Smearing bounds for a quantum plasma of four species

Point charges Z fill space on a rigid background of charge density −3/(4πr_s³), with Coulomb forces, in Hartree units. We bound the ground-state energy per particle, ε, at r_s = 0.05, 0.1, 1.5 and 10.

Species | Fixed share | Z | Mass | Statistics
A | 0.1 | 2 | 1 | Fermi, two flavours
B | 0.6 | 3 | 2 | Fermi, four flavours
C | 0.1 | 4 | 4 | Fermi, one flavour
D | 0.2 | 5 | 8 | Fermi, two flavours

Bounds are rounded outwards (lower ones down, upper ones up) unless marked ≈, and each species' trial energy is rounded up. Gaps come from the printed numbers.

Following Lieb and Narnhofer, smear each charge over a radius R, with a share Q(y) of it within yR. By Newton's theorem that lowers the repulsion, and with the self-energies Z²α/R added the electrostatic energy is positive. Here α = (1 + ∫₀¹Q²/y² dy)/2. The background costs ZβR²/(2r_s³) more, with β = ∫₀¹y² dQ. The best R = r_s∛(Zα/β) bounds the potential energy by −cZ^(5/3)/r_s, where c = (3/2)∛(α²β).

(a) The density ∝ y(1 + 3y²)(1 − y⁴) has Q = (10/13)y⁴ + (20/13)y⁶ − (5/13)y⁸ − (12/13)y¹⁰, so Q²/y² = (100/169)y⁶ + (400/169)y⁸ + (300/169)y¹⁰ − (440/169)y¹² − (35/13)y¹⁴ + (120/169)y¹⁶ + (144/169)y¹⁸. Then 2α = 1 + 100/1183 + 400/1521 + 300/1859 − 440/2197 − 7/39 + 120/2873 + 144/3211 = 597872896/491774283, and β = 20/39 + 15/13 − 4/13 − 10/13 = 23/39. So ∛(α/β) = 1.010 and c ≤ 0.9027.

(b) The density ∝ (1 + 2y)(1 − y)²/y² has Q = 2y − 2y³ + y⁴, so Q²/y² = 4 − 8y² + 4y³ + 4y⁴ − 4y⁵ + y⁶. Then 2α = 1 + 4 − 8/3 + 1 + 4/5 − 2/3 + 1/7 = 379/105, and β = 2/3 − 6/5 + 2/3 = 2/15. So ∛(α/β) = 2.383 and c ≤ 1.1360.

(c) The density ∝ (1 + y)(1 − y³) has Q = (28/23)y³ + (21/23)y⁴ − (14/23)y⁶ − (12/23)y⁷, so Q²/y² = (784/529)y⁴ + (1176/529)y⁵ + (441/529)y⁶ − (784/529)y⁷ − (1260/529)y⁸ − (504/529)y⁹ + (196/529)y¹⁰ + (336/529)y¹¹ + (144/529)y¹². Then 2α = 1 + 784/2645 + 196/529 + 63/529 − 98/529 − 140/529 − 252/2645 + 196/5819 + 28/529 + 144/6877 = 510006/378235, and β = 84/115 + 14/23 − 21/46 − 28/69 = 329/690. So ∛(α/β) = 1.122 and c ≤ 0.9011.

The uniform ball has α = β = 3/5 and c = 9/10, the best of these. Here ⟨Z^(5/3)⟩ = 0.1 × 3.1748 + 0.6 × 6.2403 + 0.1 × 10.079 + 0.2 × 14.620 = 7.9936, which one radius for all would raise to ∛(⟨Z²⟩²⟨Z⟩) = ∛(12.4² × 3.4) = 8.0558. Ideal Fermi seas bound the kinetic energy by (0.1 × 0.10528 + 0.6 × 0.10950 + 0.1 × 0.041781 + 0.2 × 0.020891)/r_s² ≈ 0.084584/r_s². From above, fermions take the best of a Fermi sea, a polarized one and a polarized determinant of Gaussians on a bcc lattice. The species are either mixed but independent, or apart in neutral domains, and the table has each one's energy per particle.

r_s | 0.05 | 0.1 | 1.5 | 10
ε ≥, uniform balls of one radius | −111.2 | −64.05 | −4.796 | −0.7242
ε ≥, (a) | −110.5 | −63.70 | −4.773 | −0.7208
ε ≥, (b) | −147.8 | −82.35 | −6.017 | −0.9073
ε ≥, (c) | −110.3 | −63.58 | −4.765 | −0.7195
ε ≥, uniform balls with R ∝ ∛Z | −110.1 | −63.49 | −4.759 | −0.7186
A mixed | 30.8 (sea) | 4.88 (sea) | −0.457 (crystal) | −0.0943 (crystal)
B mixed | 7.1 (sea) | −7.40 (sea) | −2.286 (crystal) | −0.4099 (crystal)
C mixed | −42.8 (crystal) | −28.02 (crystal) | −2.668 (crystal) | −0.4262 (crystal)
D mixed | −116.7 (crystal) | −66.70 (crystal) | −5.457 (crystal) | −0.8483 (crystal)
ε ≤, mixed | −20.2 | −20.09 | −2.775 | −0.4676
A apart | 249.4 (sea) | 55.07 (sea) | −0.738 (crystal) | −0.2171 (crystal)
B apart | 21.6 (sea) | −5.96 (sea) | −2.726 (crystal) | −0.5009 (crystal)
C apart | −46.7 (sea) | −43.26 (crystal) | −5.201 (crystal) | −0.8556 (crystal)
D apart | −156.4 (crystal) | −93.48 (crystal) | −8.086 (crystal) | −1.2709 (crystal)
ε ≤, apart | 2.0 | −21.09 | −3.846 | −0.6619
best gap/(0.9⟨Z^(5/3)⟩/r_s) | 62% | 59% | 19% | 7.9%